The Lipkin–Meshkov–Glick model with 20 fermions: bounds from sums of squares

20 fermions occupy two 20-fold levels a distance 25 apart, in the multiplet of largest quasi-spin. They have the pair-scattering term −(S₊² + S₋²)/2 and an exchange term 0.5 (S_x² + S_y²). On the 21 states of S = 10, with [S_x, S_y] = iS_z,
H = −0.5 S_x² + 1.5 S_y² + 25 S_z.
Bound the lowest eigenvalue E.

Bounds are rounded outwards (lower ones down, upper ones up). Gaps and percentages come from the printed numbers, unless stated otherwise.

A coherent state along the unit vector n has ⟨S_x²⟩ = 95 n_x² + 5, so ⟨H⟩ = −47.5 n_x² + 142.5 n_y² + 250 n_z + 5. At n = (0, 0, −1), E ≤ −245.00. At the unrounded minimum the curvatures of ⟨H⟩/S are 15.50 and 53.50, so harmonic fluctuations would lower its −245.000 by (√53.50 − √15.50)²/4, to −247.852 (uncertified). With m the projection on the unrounded best n, the states m = 9 and 8 lie 34.5 and 68.0 above m = 10, and |⟨10|H|8⟩| ≈ 13.8. Mixing m ≥ 8 gives E ≤ −247.687, m ≥ 6 gives E ≤ −247.961 and m ≥ 2 gives E ≤ −247.984.

Berezin–Lieb. H is an integral over coherent-state projectors, which resolve the identity, of a function found by S_x → 11 n_x and S_x² → 11·11.5 n_x² − 5.5. So E is at least that function's minimum on the sphere. The function is −63.25 n_x² + 189.75 n_y² + 275 n_z − 5.5. Adding 139.15 (n² − 1) and completing squares, E ≥ −5.5 − 139.15 − 137.5²/139.15 ≥ −280.52.

Real squares. Adding 1.2 times the Casimir S_x² + S_y² + S_z² = 110 gives H + 132 = 0.7 S_x² + 2.7 S_y² + 1.2 S_z² + 25 S_z. Completing each square, E ≥ −132 − 12.5²/1.2 ≥ −262.21. Equality would need the sharp values S_x = 0, S_y = 0 and S_z ≈ −10.4, against ΔS_x ΔS_y ≥ |⟨S_z⟩|/2 ≈ 5.2.

Complex squares are positive too, and bring in the commutators:
A = 0.695 S_x − 1.368 iS_y, A†A = 0.483025 S_x² + 1.871424 S_y² + 0.95076 S_z,
B = 1.195 S_z + 11.816, B†B = 1.428025 S_z² + 28.24024 S_z + 139.617856.
With 1.195 times the Casimir,
H + 131.45 = 0.695 S_x² + 2.695 S_y² + 1.195 S_z² + 25 S_z = A†A/0.695 + B†B/1.195 + r S_y² − 11.816²/1.195,
where r = 2.695 − 1.368²/0.695 ≈ 0.0023 > 0. So E ≥ −131.45 − 11.816²/1.195 ≥ −248.29.

Diagonalization gives E ≤ −247.98488, which is about 2.98 below the best coherent state's −245.000. Gaps are shares of that 2.98. The ground state's unrounded moments give ⟨A†A/0.695⟩ ≈ 0.036, ⟨B†B/1.195⟩ ≈ 0.26 and ⟨r S_y²⟩ ≈ 0.0062. The harmonic estimate is too high by 4.5%. The best sums of squares of polynomials of degree d in the spin give these bounds, beside the (uncertified) moments of their dual solutions. Each row has its own certificate, which isn't printed, so d = 1 can beat the rounded squares above.
d | operators | E ≥ | gap | ⟨S_x²⟩ | ⟨S_y²⟩ | ⟨S_z²⟩ | ⟨S_z⟩ | time
1 | 4 | −248.27925 | 9.9% | 9.73 | 2.51 | 97.75 | −9.89 | 20 ms
2 | 9 | −247.98490 | 0.00067% | 9.09 | 2.70 | 98.21 | −9.90 | 50 ms
exact | – | −247.98489 | – | 9.09 | 2.70 | 98.21 | −9.90 | –

For other spins, with the linear terms multiplied by S/10, the energy, that scale and each method's gap are below. The row S = 10 uses the figures above, and the others unrounded ones.
S | E ≤ | scale | Berezin–Lieb | real squares | d = 1 | d = 2
5/2 | −15.02 | 0.645 | 1334% | 537% | 43% | ≤0.01%
5 | −61.42 | 1.42 | 1166% | 496% | 20% | ≤0.01%
10 | −247.98 | 2.98 | 1092% | 477% | 9.9% | 0.00067%
20 | −996.12 | 6.12 | 1052% | 467% | 4.9% | ≤0.01%
40 | −3992.39 | 12.4 | 1034% | 462% | 2.4% | ≤0.01%